# Second-order perturbation theory made rigorous with dressed annihilators: three lone pairs of ScF₂⁺

ScF₂⁺, linear at the metal. It lies along z. We keep 6 electrons in 5 localized RHF/def2-SVP orbitals, and freeze the other 32. Filled in the mean field: 1 = s(F2), 2 = px(F2), 3 = py(F2). Empty: 4 = outer πy(Sc–F2), 5 = outer πx(Sc–F2). Outer orbitals lie beyond the valence shells.

H = Σ h_pq E_pq + ½ Σ (pq|rs) (E_pq E_rs − δ_qr E_ps), where E_pq = a†_p↑ a_q↑ + a†_p↓ a_q↓. It is defined by these rounded integrals, in millihartree, with h_pq = h_qp and (pq|rs) = (qp|rs) = (rs|pq). Any others are zero.
h11 = −5545, h22 = −4560, h33 = −4560, h44 = −2655, h55 = −2655, h25 = 971, h34 = 971
(11|11) = 881, (11|22) = 814, (11|33) = 814, (11|44) = 679, (11|55) = 679, (22|22) = 814, (22|33) = 737, (22|44) = 628, (22|55) = 684, (33|33) = 814, (33|44) = 684, (33|55) = 628, (44|44) = 611, (44|55) = 558, (55|55) = 611
(12|12) = 160, (13|13) = 160, (14|14) = 45, (15|15) = 45, (23|23) = 39, (24|24) = 18, (25|25) = 164, (34|34) = 164, (35|35) = 18, (45|45) = 27
(11|25) = −219, (11|34) = −219, (22|25) = −213, (22|34) = −190, (33|25) = −190, (33|34) = −213, (44|25) = −152, (44|34) = −164, (55|25) = −164, (55|34) = −152
(12|15) = −49, (13|14) = −49, (23|24) = −11, (23|35) = −11, (23|45) = 28, (24|35) = 18, (24|45) = −6, (25|34) = 128, (35|45) = −6

Proved bounds are rounded outwards, and the gaps between them come from the printed numbers. Means, estimates and other approximate numbers below are rounded one at a time, so a list of them can miss its exact total in the last digit, and one that shows as zero may just be small.

The aim is to bound the lowest energy E of 6 electrons from below. The plan, which follows Hastings, is to square operators that annihilate the ground state to first order in the repulsion. Write E12 for E_pq with p = 1 and q = 2, n1 = E11, T12 = E12 + E21, a1 = a_1↑ and |A|² = A†A.

## Normal order about the mean field

The mean-field determinant Φ = |22200⟩ has the energy −18079, which is worked out below. Let i and j run over its filled orbitals and a and b over its empty ones, and count holes and excited electrons by x1 = 2 − n1, x2 = 2 − n2, x3 = 2 − n3, x4 = n4 and x5 = n5. Then
H = −18079 + F + V + V† + W,
where V = ½ Σ (ia|jb) E_ai E_bj excites two electrons:
V = 22.5 E41² + 22.5 E51² + 9 E42² + 18 E42E53 + 82 E52² + 128 E52E43 + 82 E43² + 9 E53²
W is the rest of the repulsion, written with operators X_pq (p ≤ q) that give zero on Φ: the de-excitations E_ia, the T_ij and T_ab, and δn_p, which is n_p less its value in Φ. It is Σ (pq|rs) X_pq† X_rs, with a factor ½ on each term in which neither X is a de-excitation. That leaves a one-electron operator F. It is the Fock operator, measured from Φ,
1728 x1 + 843 x2 + 843 x3 + 1100 x4 + 1100 x5
less the self-repulsion that W gives to a single hole or excited electron, which is ½ Σ_k (ik|kj) or ½ Σ_c (ac|cb), summed over the orbitals on its own side:
F = 1127.5 x1 + 336.5 x2 + 336.5 x3 + 781 x4 + 781 x5

## A trial state

H is small enough to diagonalize numerically, so we use the ground state and its energy to choose a short trial state, allowing up to seven configurations and 26 determinants in all. For an upper bound, mix these configurations, where |2↑02↓⟩ means a†_1↑ a†_1↓ a†_2↑ a†_4↑ a†_4↓ a†_5↓ acting on the vacuum, and so on:
φ1 = |22200⟩
φ2 = |22020⟩ + |20202⟩
φ3 = |2↑↑↓↓⟩ − |2↑↓↑↓⟩ − |2↓↑↓↑⟩ + |2↓↓↑↑⟩
φ4 = |02220⟩ + |02202⟩
φ5 = |22002⟩ + |20220⟩
φ6 = |20022⟩
φ7 = |2↑02↓⟩ − |2↓02↑⟩ + |20↑↓2⟩ − |20↓↑2⟩
The determinant |22200⟩ has the energy −2·5545 − 2·4560 − 2·4560 + 881 + 814 + 814 + 4·814 + 4·814 + 4·737 − 2·160 − 2·160 − 2·39 = −18079. By the Slater–Condon rules, the lower triangle of ⟨φi|H + 18079|φj⟩ is
φ1: 0
φ2: 328, 5806
φ3: 476, 912, 12792
φ4: 90, 320, 0, 9098
φ5: 36, 132, −184, 320, 5670
φ6: 0, 328, 476, 0, 36, 5902
φ7: 0, 284, 676, 0, −20, 480, 19064
Take ψ = 500 φ1 − 25 φ2 − 17 φ3 − 4 φ4 − 3 φ5 + 3 φ6 + φ7. Then ⟨ψ|H + 18079|ψ⟩ = −8450254 and ⟨ψ|ψ⟩ = 252469, so E ≤ −18079 − 8450254/252469 ≤ −18112.4.

For comparison, second-order perturbation theory lowers the energy by Σ (ia|jb)(2 (ia|jb) − (ib|ja))/(ε_a + ε_b − ε_i − ε_j). With the diagonal of the Fock matrix as ε, and one term for each set of orbitals, that is 2025/5656 + 2025/5656 + 324/3886 + 57616/3886 + 26896/3886 + 26896/3886 + 324/3886 ≈ 29.6. It is an estimate, and not a bound in either direction.

## Dropping the rest of the repulsion

W gives zero on Φ, so dropping it costs nothing at first order. But it has to be nonnegative, and the factor ½, or the rounding of the integrals, can spoil that. Here W is nonnegative already, but we can still trade terms between it and F. We may add a little of some |X|², and pay for that out of F, using |E_ia|² ≤ x_i + x_a, δn_p² ≤ 2 x_p, and T_pq² ≤ 2 x_p + 2 x_q for two filled or two empty orbitals. Where W has some to spare, it can give to F instead, because an integer q has q² ≥ ±q. We tune these amounts numerically for the best bound, together with the weights of the squares in the next section.

Since the δn add up to zero, δn5 can be eliminated, and an exact Cholesky factorization of the coefficients then shows that
W − 3 δn2² − 3 δn3² − 2 δn4² − 2 δn5² ≥ 0.
The terms after W are at most −3 x2 − 3 x3 − 2 x4 − 2 x5, which comes out of F.

## Dressing the annihilators

To first order the ground state is (1 − ½ Σ t_iajb E_ai E_bj) Φ, for some amplitudes t. To that order it is annihilated by a_a + θ_a and by a_i† + θ_i, where
θ_a = Σ t_iajb a_i E_bj (summed over i, j, b) and θ_i = −Σ t_iajb a_a† E_bj (summed over a, j, b).
Square each of these with a weight w_p, and add its partner w_p |θ_p†|², and the same for spin down. The squares contain w_p x_p, which comes out of F. Their cross terms add up to exactly V + V† if
t_iajb = (ia|jb)/(w_i + w_a + w_j + w_b).
What remains is the anticommutator w_p (θ†θ + θθ†), in which the partner has cancelled the terms with six fermion operators. To bound it, expand θ = Σ c_m m, where each m is a different product of three operators that create holes or excited electrons. Each m†m + mm† is at most 1. If m and m′ have no factor in common, m† anticommutes with m′. If they share one or two factors, their cross terms are at most ½ |c c′| or |c c′| times the number of holes and excited electrons in the spin orbitals that they don't share.

The constants add up to the second-order formula with w_a in place of ε_a and −w_i in place of ε_i, so the weights should be as large as F allows. Its coefficients of x, after paying for W, are (1127.5, 339.5, 339.5, 783, 783). There are as many holes as excited electrons, so a chemical potential can move any amount from one side to the other. Only the sums w_i + w_a matter, and the tightest limit is about w2 + w4 ≤ 1122.5. It can be worth exceeding a limit, but then the leftover one-electron operator goes negative, and that is paid for below. To avoid that, some must also be kept back for the cross terms, and a term b T_pq between two filled or two empty orbitals needs the amounts kept back from them to have a product of about b² or more. We alternate between tuning and adjusting what is kept back for the cross terms, and stop after three adjustments. Tuning the weights numerically, together with the changes to W, gives
w1 = 1348, w2 = 545, w3 = 545, w4 = 545, w5 = 545
The second-order formula then gives 2025/3786 + 2025/3786 + 324/2180 + 57616/2180 + 26896/2180 + 26896/2180 + 324/2180 ≈ 52.5.
With Σ for the sum over the two spins, and rounding up,
θ1 = −(45/3786) a4†E41 − (45/3786) a5†E51
1348 Σ (θ1†θ1 + θ1θ1†) ≤ 0.8 + 0.2 x4 + 0.2 x5
θ2 = −(18/2180) a4†E42 − (18/2180) a4†E53 − (164/2180) a5†E52 − (128/2180) a5†E43
545 Σ (θ2†θ2 + θ2θ2†) ≤ 12.9 + 2.7 x2 + 4.6 x3 + 4.9 x4 + 3.6 x5
θ3 = −(128/2180) a4†E52 − (164/2180) a4†E43 − (18/2180) a5†E42 − (18/2180) a5†E53
545 Σ (θ3†θ3 + θ3θ3†) ≤ 12.9 + 4.6 x2 + 2.7 x3 + 3.6 x4 + 4.9 x5
θ4 = (45/3786) a1E41 + (18/2180) a2E42 + (18/2180) a2E53 + (128/2180) a3E52 + (164/2180) a3E43
545 Σ (θ4†θ4 + θ4θ4†) ≤ 13.1 + 0.6 x1 + 5 x2 + 4 x3 + 2.7 x4 + 4.6 x5
θ5 = (45/3786) a1E51 + (164/2180) a2E52 + (128/2180) a2E43 + (18/2180) a3E42 + (18/2180) a3E53
545 Σ (θ5†θ5 + θ5θ5†) ≤ 13.1 + 0.6 x1 + 4 x2 + 5 x3 + 4.6 x4 + 2.7 x5

Subtracting all this leaves the one-electron operator
−221.7 x1 − 221.8 x2 − 221.8 x3 + 222 x4 + 222 x5
It is zero in Φ. Filling the lowest eigenvectors of its matrix, with their eigenvalues bounded in exact arithmetic, shows that it is never below 0. Hence
E ≥ −18079 − 0.8 − 12.9 − 12.9 − 13.1 − 13.1 = −18131.8

The lower bound is at most 19.4 below the upper bound. Evaluating each nonnegative part in ψ shows where that slack lies.

| part | slack |
| --- | --- |
| the squares of the dressed operators | 7.1 |
| their partners | 0.3 |
| the bounds on the anticommutators | 1.0 |
| the dropped W, and the bounds on the terms added to it | 11.1 |
| the leftover one-electron operator | 0.0 |
| rounding of the total and of the rows above | −0.1 |

We also tried keeping parts of |E25|² and |E34|² back from W and dressing them too, but that raised the bound by only about 0.2, so we stay with the simpler proof. For such a try we roughly estimate each de-excitation's gain, and take up to four, in the order of their orbitals, from those whose estimates are over 8% of the largest.

## Result

So −18131.8 ≤ E ≤ −18112.4 is proved for this Hamiltonian. The window is 19.4 millihartree wide, against the 33.4 by which the upper bound lies below the mean-field determinant. Diagonalizing in floating point gives E ≈ −18113.0, which isn't part of the proof.

# The same method for 6 electrons in 5 orbitals of the cation N[CH+]Cl

The cation CH₃ClN⁺ (SMILES N[CH+]Cl). Bond lengths in Å: C–Cl 1.65; N–H5 1.02. We keep 6 electrons in 5 localized RHF/cc-pVDZ orbitals, and freeze the other 26. Filled in the mean field: 1 = σ(C–Cl), 2 = σ(N–H5), 3 = p(Cl). Empty: 4 = σ*(C–Cl), 5 = σ*(N–H5).

H = Σ h_pq E_pq + ½ Σ (pq|rs) (E_pq E_rs − δ_qr E_ps), where E_pq = a†_p↑ a_q↑ + a†_p↓ a_q↓. It is defined by these rounded integrals, in millihartree, with h_pq = h_qp and (pq|rs) = (qp|rs) = (rs|pq). Any others are zero.
h11 = −3177, h22 = −2722, h33 = −2460, h44 = −2185, h55 = −1652, h12 = 44, h13 = −23, h14 = 24, h15 = −21, h23 = 18, h24 = 14, h25 = −177, h34 = −4, h35 = −8, h45 = 57
(11|11) = 695, (11|22) = 232, (11|33) = 447, (11|44) = 580, (11|55) = 216, (22|22) = 788, (22|33) = 173, (22|44) = 239, (22|55) = 678, (33|33) = 533, (33|44) = 423, (33|55) = 164, (44|44) = 544, (44|55) = 221, (55|55) = 666
(12|12) = 2, (13|13) = 31, (14|14) = 135, (15|15) = 2, (24|24) = 6, (25|25) = 162, (34|34) = 22, (35|35) = 1, (45|45) = 3
(11|12) = −5, (11|13) = 2, (11|14) = 33, (11|15) = 19, (11|23) = −6, (11|24) = −20, (11|25) = 34, (11|34) = 2, (11|35) = 7, (11|45) = −8, (22|12) = 5, (22|13) = 8, (22|14) = 44, (22|15) = −15, (22|23) = 8, (22|24) = 45, (22|25) = 65, (22|35) = −10, (22|45) = 24, (33|12) = 2, (33|14) = −82, (33|15) = 14, (33|23) = −4, (33|24) = −14, (33|25) = 22, (33|34) = 2, (33|35) = 12, (33|45) = −12, (44|12) = −6, (44|13) = 1, (44|14) = 38, (44|15) = 14, (44|23) = −5, (44|24) = −18, (44|25) = 36, (44|34) = 2, (44|35) = 7, (44|45) = −6, (55|12) = 5, (55|13) = 8, (55|14) = 38, (55|15) = −16, (55|23) = 8, (55|24) = 36, (55|25) = −2, (55|35) = −11, (55|45) = 18
(12|13) = −2, (12|14) = −8, (12|23) = 1, (12|24) = 1, (12|25) = −6, (12|34) = 1, (13|14) = 1, (13|23) = 1, (13|25) = 3, (13|34) = −22, (13|35) = 1, (14|15) = −4, (14|25) = 9, (14|35) = −4, (14|45) = 8, (15|24) = −2, (15|25) = 4, (15|35) = 1, (15|45) = −1, (23|24) = 1, (23|25) = −3, (23|34) = −1, (24|25) = 8, (24|35) = −1, (24|45) = 3, (25|35) = 4, (25|45) = 15, (34|35) = −1, (34|45) = 1

The aim is to bound the lowest energy E of 6 electrons from below.

## Normal order about the mean field

The mean-field determinant Φ = |22200⟩ has the energy −11360, which is worked out below. Let i and j run over its filled orbitals and a and b over its empty ones, and count holes and excited electrons by x1 = 2 − n1, x2 = 2 − n2, x3 = 2 − n3, x4 = n4 and x5 = n5. Then
H = −11360 + F + V + V† + W,
where V = ½ Σ (ia|jb) E_ai E_bj excites two electrons:
V = 67.5 E41² − 4 E41E51 + 9 E41E52 − 4 E41E53 + E51² − 2 E51E42 + 4 E51E52 + E51E53 + 3 E42² + 8 E42E52 − E42E53 + 81 E52² + 4 E52E53 + 11 E43² − E43E53 + 0.5 E53²
W is the rest of the repulsion, written with operators X_pq (p ≤ q) that give zero on Φ: the de-excitations E_ia, the T_ij and T_ab, and δn_p, which is n_p less its value in Φ. That leaves a one-electron operator F. It is the Fock operator, measured from Φ,
1157 x1 + 1126 x2 + 718 x3 + 136 x4 + 299 x5 + 47 T12 − 6 T13 + 2 T14 + T15 + 12 T23 + T35 + 62 T45
less the self-repulsion that W gives to a single hole or excited electron, which is ½ Σ_k (ik|kj) or ½ Σ_c (ac|cb), summed over the orbitals on its own side:
F = 793 x1 + 731 x2 + 436 x3 − 137.5 x4 − 35.5 x5 + 47.5 T12 − 4.5 T13 + 2 T14 + T15 + 13 T23 + T35 + 56 T45

## A trial state

H is small enough to diagonalize numerically, so we use the ground state and its energy to choose a short trial state, allowing up to seven configurations and 26 determinants in all. For an upper bound, mix these configurations, where |22200⟩ means a†_1↑ a†_1↓ a†_2↑ a†_2↓ a†_3↑ a†_3↓ acting on the vacuum, and so on:
φ1 = |22200⟩
φ2 = |20202⟩
φ3 = |02220⟩
φ4 = |22020⟩
φ5 = |00222⟩
The determinant |22200⟩ has the energy −2·3177 − 2·2722 − 2·2460 + 695 + 788 + 533 + 4·232 + 4·447 + 4·173 − 2·2 − 2·31 = −11360. By the Slater–Condon rules, the lower triangle of ⟨φi|H + 11360|φj⟩ is
φ1: 0
φ2: 162, 1916
φ3: 135, 0, 1775
φ4: 22, 0, 31, 1137
φ5: 0, 135, 162, 0, 3689
Take ψ = 200 φ1 − 17 φ2 − 15 φ3 − 3 φ4 + φ5. Then ⟨ψ|H + 11360|ψ⟩ = −977639 and ⟨ψ|ψ⟩ = 40524, so E ≤ −11360 − 977639/40524 ≤ −11384.1.

For comparison, second-order perturbation theory lowers the energy by Σ (ia|jb)(2 (ia|jb) − (ib|ja))/(ε_a + ε_b − ε_i − ε_j). With the diagonal of the Fock matrix as ε, and one term for each set of orbitals, that is 18225/2586 + 32/2749 + 412/2718 + 64/2310 + 4/2912 + 32/2881 + 2/2473 + 36/2524 + 128/2687 + 4/2279 + 26244/2850 + 32/2442 + 484/1708 + 2/1871 + 1/2034 ≈ 16.8.

## Dropping the rest of the repulsion

W gives zero on Φ, so dropping it costs nothing at first order. But it has to be nonnegative, and the factor ½, or the rounding of the integrals, can spoil that. Here T13² has the coefficient 15.5, |E34|² has 22 and each of their cross terms −22, whose square is more than the product. Add a little of some |X|², and pay for that out of F, using |E_ia|² ≤ x_i + x_a, δn_p² ≤ 2 x_p, and T_pq² ≤ 2 x_p + 2 x_q for two filled or two empty orbitals. Where W has some to spare, it can give to F instead, because an integer q has q² ≥ ±q.

Since the δn add up to zero, δn5 can be eliminated, and an exact Cholesky factorization of the coefficients then shows that
W + 25 δn3² + 4 T12² + 4 T13² + 5|E15|² + 2 T23² + 7|E24|² + 5|E34|² + 4|E35|² + 6 T45² − 26 δn1² − 4 δn5² ≥ 0.
The terms after W are at most −5 x1 + 19 x2 + 71 x3 + 24 x4 + 17 x5, which comes out of F.

## Dressing the annihilators

The constants add up to the second-order formula with w_a in place of ε_a and −w_i in place of ε_i, so the weights should be as large as F allows. Its coefficients of x, after paying for W, are (798, 712, 365, −161.5, −52.5). Only the sums w_i + w_a matter, and the tightest limit is about w3 + w4 ≤ 203.5. It can be worth exceeding a limit, but then the leftover one-electron operator goes negative, and that is paid for below. Tuning the weights numerically, together with the changes to W, gives
w1 = 452, w2 = 373, w3 = 62, w4 = 62, w5 = 174
The second-order formula then gives 18225/1028 + 32/1140 + 412/1061 + 64/750 + 4/1252 + 32/1173 + 2/862 + 36/870 + 128/982 + 4/671 + 26244/1094 + 32/783 + 484/248 + 2/360 + 1/472 ≈ 44.4.
With Σ for the sum over the two spins, and rounding up,
θ1 = −(135/1028) a4†E41 + (4/1140) a4†E51 − (9/1061) a4†E52 + (4/750) a4†E53 + (4/1140) a5†E41 − (2/1252) a5†E51 + (2/1061) a5†E42 − (4/1173) a5†E52 − (1/862) a5†E53
452 Σ (θ1†θ1 + θ1θ1†) ≤ 15.9 + 1.1 x1 + 0.9 x2 + 0.5 x3 + 1.6 x4 + 1.7 x5
θ2 = (2/1061) a4†E51 − (6/870) a4†E42 − (8/982) a4†E52 + (1/671) a4†E53 − (9/1061) a5†E41 − (4/1173) a5†E51 − (8/982) a5†E42 − (162/1094) a5†E52 − (4/783) a5†E53
373 Σ (θ2†θ2 + θ2θ2†) ≤ 16.7 + x1 + 1.3 x2 + 0.5 x3 + 2.2 x4 + 2.2 x5
θ3 = −(22/248) a4†E43 + (1/360) a4†E53 + (4/750) a5†E41 − (1/862) a5†E51 + (1/671) a5†E42 − (4/783) a5†E52 + (1/360) a5†E43 − (1/472) a5†E53
62 Σ (θ3†θ3 + θ3θ3†) ≤ 1 + 0.1 x1 + 0.1 x2 + 0.1 x3 + 0.1 x4 + 0.1 x5
θ4 = (135/1028) a1E41 − (4/1140) a1E51 + (9/1061) a1E52 − (4/750) a1E53 − (2/1061) a2E51 + (6/870) a2E42 + (8/982) a2E52 − (1/671) a2E53 + (22/248) a3E43 − (1/360) a3E53
62 Σ (θ4†θ4 + θ4θ4†) ≤ 3.2 + x1 + 0.3 x2 + 0.9 x3 + 0.3 x4 + 0.3 x5
θ5 = −(4/1140) a1E41 + (2/1252) a1E51 − (2/1061) a1E42 + (4/1173) a1E52 + (1/862) a1E53 + (9/1061) a2E41 + (4/1173) a2E51 + (8/982) a2E42 + (162/1094) a2E52 + (4/783) a2E53 − (4/750) a3E41 + (1/862) a3E51 − (1/671) a3E42 + (4/783) a3E52 − (1/360) a3E43 + (1/472) a3E53
174 Σ (θ5†θ5 + θ5θ5†) ≤ 7.8 + 0.7 x1 + 1.1 x2 + 0.5 x3 + 0.7 x4 + 0.6 x5

Subtracting all this leaves the one-electron operator
342.1 x1 + 335.3 x2 + 300.5 x3 − 228.4 x4 − 231.4 x5 + 47.5 T12 − 4.5 T13 + 2 T14 + T15 + 13 T23 + T35 + 56 T45
It is zero in Φ. Filling the lowest eigenvectors of its matrix, with their eigenvalues bounded in exact arithmetic, shows that it is never below −0.2. Hence
E ≥ −11360 − 15.9 − 16.7 − 1 − 3.2 − 7.8 − 0.2 = −11404.8

The lower bound is at most 20.7 below the upper bound.

| part | slack |
| --- | --- |
| the squares of the dressed operators | 9.7 |
| their partners | 0.3 |
| the bounds on the anticommutators | 0.4 |
| the dropped W, and the bounds on the terms added to it | 7.3 |
| the leftover one-electron operator | 3.0 |

We also tried keeping parts of |E14|² and |E25|² back from W and dressing them too, but that raised the bound by only about 0.1, so we stay with the simpler proof.

## Result

So −11404.8 ≤ E ≤ −11384.1 is proved for this Hamiltonian. The window is 20.7 millihartree wide, against the 24.1 by which the upper bound lies below the mean-field determinant. Diagonalizing in floating point gives E ≈ −11384.6, which isn't part of the proof.